Nucleation of superconductivity in a film in a stepped magnetic field

The linearized Ginzburg–Landau operator H = −∂²/∂x² + (−i∂/∂y − A(x))² + V(x) acts in the continuum strip, with ∂ψ/∂x = 0 at x = 0 and ψ = 0 at x = 1.5. The field B = A′ is 0 for 0 < x < 0.5 and 2 for 0.5 < x < 1.5, and A(0) = 0. V is −0.5 for 0.5 < x < 1.5, and otherwise 0. Enclose E, the bottom of the spectrum.

Bounds are rounded outwards (lower ones down, upper ones up), and the least values of G and the parabolas' minima are rounded down. Gaps come from the printed numbers.

Here A = 0 and 2x − 1 in turn. For ψ = e^(iky)f(x), the potential for f is (A − k)² + V, with lowest level E(k).

From above, take f = 9 − 4x² on 0 < x < 1.5.
x | ∫f² | ∫f′² | ∫Af² | ∫A²f²
0 to 0.5 | 188/5 | 8/3 | 0 | 0
0.5 to 1.5 | 136/5 | 208/3 | 232/15 | 1408/105
The best k is ⟨A⟩ ≈ 0.2387, with energy 1.1111 + 0.2069 − 0.0570 − 0.2099 (the last from V), so E ≤ 1.052.

At k = 0.2, for any continuous F, expanding ∫(f′ + Ff)² ≥ 0 bounds E(k) by the least of G = F′ − F² + (A − 0.2)² + V.
x | F | G | least
0 to 0.25 | 0.52x | 0.56 − 0.2704x² | 0.543
0.25 to 0.5 | −0.01 + 0.56x | 0.5999 + 0.0112x − 0.3136x² | 0.527
0.5 to 0.75 | −0.37 + 1.28x | 2.0831 − 3.8528x + 2.3616x² | 0.521
0.75 to 1 | −0.4 + 1.32x | 2.1 − 3.744x + 2.2576x² | 0.547
1 to 1.25 | −0.32 + 1.24x | 2.0776 − 4.0064x + 2.4624x² | 0.533
1.25 to 1.5 | 0.13 + 0.88x | 1.8031 − 5.0288x + 3.2256x² | 0.557
The boundary term has the right sign, as F(0) = 0 ≥ 0, so E(0.2) ≥ 0.521, against an uncertified estimate of 1.030.

A ranges from 0 to 2, and beyond those k the potential only rises. In between, E(k) − k² is a minimum of functions linear in k, so it's concave and lies above its chords. Fine step potentials bound E(k) at each node:
k | E(k) ≥ | parabola below E back to the last node (rounded) | its minimum
0 | 1.071 | – | –
0.4 | 1.064 | k² − 0.4175k + 1.0710 | 1.027 at 0.21
2 | 4.029 | k² − 0.5469k + 1.1228 | 1.064 at 0.4
The weakest stretch, 0 to 0.4, gives E ≥ 1.027.

Finite elements at k = 0.209 give E ≤ 1.029827. Adding nodes where the bound is weakest, with each E(k) bounded to five places:
nodes | weakest k | lower | gap/max abs(B) | seconds
2 | 0.26 | 1.003 | 0.013 | 0.03
4 | 0.21 | 1.02966 | 8.4e-5 | 0.05
5 | 0.21 | 1.029772 | 2.8e-5 | 0.06
With 5 nodes, the parabolas stay above the unrounded upper bound outside [0.2, 0.24], so any minimizing k lies there.

At k = 0.209, ⟨x⟩ ≈ 0.45, ⟨(A − k)²⟩ ≈ 0.128 and E″ ≈ 1.9, and the regions hold 0.60515 and 0.39485 of the state (uncertified).